A massless particle in a rounded cone: local-energy bounds for a nonlocal operator

In the continuum in three dimensions (ħ = c = 1), H = |p| + V(r), where |p| = √(−∇²) and V = 100√(1 + r²). Bound the lowest level E for ℓ = 0, ℓ = 1 and ℓ = 3. Gaps are relative to the kinetic energy.

Bounds are rounded outwards (lower ones down, upper ones up). Gaps come from the printed numbers.

Dividing out r^ℓ turns each sector into the radial problem in D = 3 + 2ℓ dimensions. The kernel of |p| is negative off the diagonal, so Barta's inequality survives: E ≥ inf L, with L = V + (|p|ψ)/ψ, for any positive ψ. Take ψ = z^h Q(z), with z = a²/(a² + r²), h = (D + 1)/2 and a polynomial Q. Since z^h is the Poisson kernel, |p| acts on it by a derivative in a, and further derivatives give |p|z^(h+j) = z^h Tⱼ(z)/a, with T₀ = 2hz − 1 and Tⱼ₊₁ = Tⱼ + [Tⱼ/2 − (1 − z)(hTⱼ + zTⱼ′)]/(h + j). For each number of terms, a is chosen anew and linear programs choose Q, which is rounded to integers, and interval arithmetic proves each infimum. The tables show L at a few radii, the Ritz upper bound from the same functions, and the gap between the two bounds.

For ℓ = 0, D = 3, and the recursion starts with T₀ = −1 + 4z, T₁ = −1/4 − 2z + 6z², T₂ = −1/8 − z/2 − 3z² + 8z³ and T₃ = −5/64 − z/4 − 3z²/4 − 4z³ + 10z⁴.
- a = 0.3 and Q = 1 give L = V + (−10 + 40z)/3 ≥ 107.6, tightest at r ≈ 0.26. This ψ has ⟨|p|⟩ = 5 and ⟨V⟩ ≈ 104.213.
- a = 0.4 and Q = 1 + 3276z give L = V + (−2050 − 16370z + 49140z²)/Q ≥ 107.97, tightest at r ≈ 0.27.
- a = 0.6 and Q = 7 − 28z + 32z² give L = V + (−20 + 340z − 1320z² + 1280z³)/(3Q) ≥ 108.451, tightest at r ≈ 0.17.
- a = 0.5 and Q = 11 − 70z + 149z² − 59z³ give L = V + (−481 + 7952z − 52656z² + 91392z³ − 37760z⁴)/(32Q) ≥ 108.515, tightest at r ≈ 0 and 0.26.
- a = 0.5 and Q = 1 + 1929z − 14134z² + 41503z³ − 35658z⁴ + 10183z⁵ give L ≥ 108.5379, tightest at r ≈ 0.14 and 0.31.
terms | L(0.04) | L(0.12) | L(0.25) | L(0.5) | L(1.2) | lower | upper | gap | lower bound's time
1 | 109.85 | 108.88 | 107.61 | 112.00 | 153.66 | 107.6 | 109.213 | 29% | 5 ms
2 | 109.30 | 108.80 | 107.99 | 111.06 | 146.48 | 107.97 | 108.586 | 11% | 0.1 s
3 | 108.481 | 108.459 | 108.473 | 108.515 | 156.88 | 108.451 | 108.6174 | 2.9% | 0.1 s
4 | 108.518 | 108.530 | 108.516 | 108.585 | 154.70 | 108.515 | 108.5473 | 0.57% | 0.2 s
6 | 108.5460 | 108.5384 | 108.5395 | 108.5564 | 142.62 | 108.5379 | 108.54224 | 0.077% | 0.3 s
With up to eight terms Ritz reaches 108.54217, which leaves a gap of 0.076% of the kinetic energy, itself about 5.65.

For ℓ = 1, D = 5, and the recursion starts with T₀ = −1 + 6z, T₁ = −1/6 − 2z + 8z², T₂ = −1/16 − 3z/8 − 3z² + 10z³ and T₃ = −1/32 − 3z/20 − 3z²/5 − 4z³ + 12z⁴.
- a = 0.4 and Q = 1 give L = V + (−5 + 30z)/2 ≥ 111.36, tightest at r ≈ 0.25. This ψ has ⟨|p|⟩ = 25/4 and ⟨V⟩ ≈ 107.4463.
- a = 0.3 and Q = 8 − 5z give L = V + (−215 + 1740z − 1200z²)/(9Q) ≥ 111.57, tightest at r ≈ 0.30.
- a = 0.6 and Q = 4 − 17z + 20z² give L = V + (−145 + 3030z − 11760z² + 12000z³)/(36Q) ≥ 112.177, tightest at r ≈ 0.27.
- a = 0.5 and Q = 7 − 50z + 114z² − 52z³ give L = V + (−250 + 6423z − 42648z² + 80880z³ − 37440z⁴)/(30Q) ≥ 112.207, tightest at r ≈ 0.33.
- a = 0.8 and Q = 1 + 6472z − 46095z² + 125929z³ − 157350z⁴ + 77351z⁵ give L ≥ 112.2551, tightest at r ≈ 0.22 and 0.42.
terms | L(0.05) | L(0.15) | L(0.3) | L(0.6) | L(1.5) | lower | upper | gap | lower bound's time
1 | 112.39 | 111.77 | 111.50 | 118.73 | 178.77 | 111.36 | 113.697 | 29% | 4 ms
2 | 112.24 | 112.48 | 111.57 | 117.97 | 178.15 | 111.57 | 112.640 | 13% | 70 ms
3 | 112.382 | 112.267 | 112.186 | 112.730 | 181.38 | 112.177 | 112.3332 | 1.9% | 0.1 s
4 | 112.238 | 112.299 | 112.214 | 112.291 | 180.74 | 112.207 | 112.2681 | 0.75% | 0.2 s
6 | 112.2649 | 112.2577 | 112.2567 | 112.387 | 181.89 | 112.2551 | 112.26301 | 0.098% | 0.6 s
With up to eight terms Ritz reaches 112.26191, which leaves a gap of 0.084% of the kinetic energy, itself about 8.10.

For ℓ = 3, D = 9, and the recursion starts with T₀ = −1 + 10z, T₁ = −1/10 − 2z + 12z², T₂ = −1/40 − z/4 − 3z² + 14z³ and T₃ = −1/112 − z/14 − 3z²/7 − 4z³ + 16z⁴.
- a = 0.4 and Q = 1 give L = V + (−5 + 50z)/2 ≥ 117.59, tightest at r ≈ 0.36. This ψ has ⟨|p|⟩ = 45/4 and ⟨V⟩ ≈ 107.5732.
- a = 0.5 and Q = 1 + 3822z give L = V + (−3832 − 76340z + 458640z²)/(5Q) ≥ 117.73, tightest at r ≈ 0.33.
- a = 0.6 and Q = 10 − 50z + 67z² give L = V + (−267 + 7330z − 32040z² + 37520z³)/(24Q) ≥ 118.24, tightest at r ≈ 0.36.
- a = 0.6 and Q = 7 − 34z + 50z² − 15z³ give L = V + (−2641 + 70880z − 308880z² + 425600z³ − 134400z⁴)/(336Q) ≥ 118.285, tightest at r ≈ 0.34.
terms | L(0.08) | L(0.2) | L(0.4) | L(0.8) | L(2) | lower | upper | gap | lower bound's time
1 | 121.86 | 119.48 | 117.70 | 130.56 | 222.1 | 117.59 | 118.824 | 10% | 6 ms
2 | 119.51 | 118.44 | 118.01 | 130.09 | 217.64 | 117.73 | 118.451 | 6.0% | 60 ms
3 | 119.22 | 118.69 | 118.27 | 126.23 | 224.5 | 118.24 | 118.404 | 1.4% | 0.1 s
4 | 118.738 | 118.466 | 118.318 | 130.51 | 224.5 | 118.285 | 118.3833 | 0.81% | 0.2 s
With up to eight terms Ritz reaches 118.3745, which leaves a gap of 0.74% of the kinetic energy, itself about 12.1.

The step from ℓ = 0 to ℓ = 1 is between 3.712 and 3.725.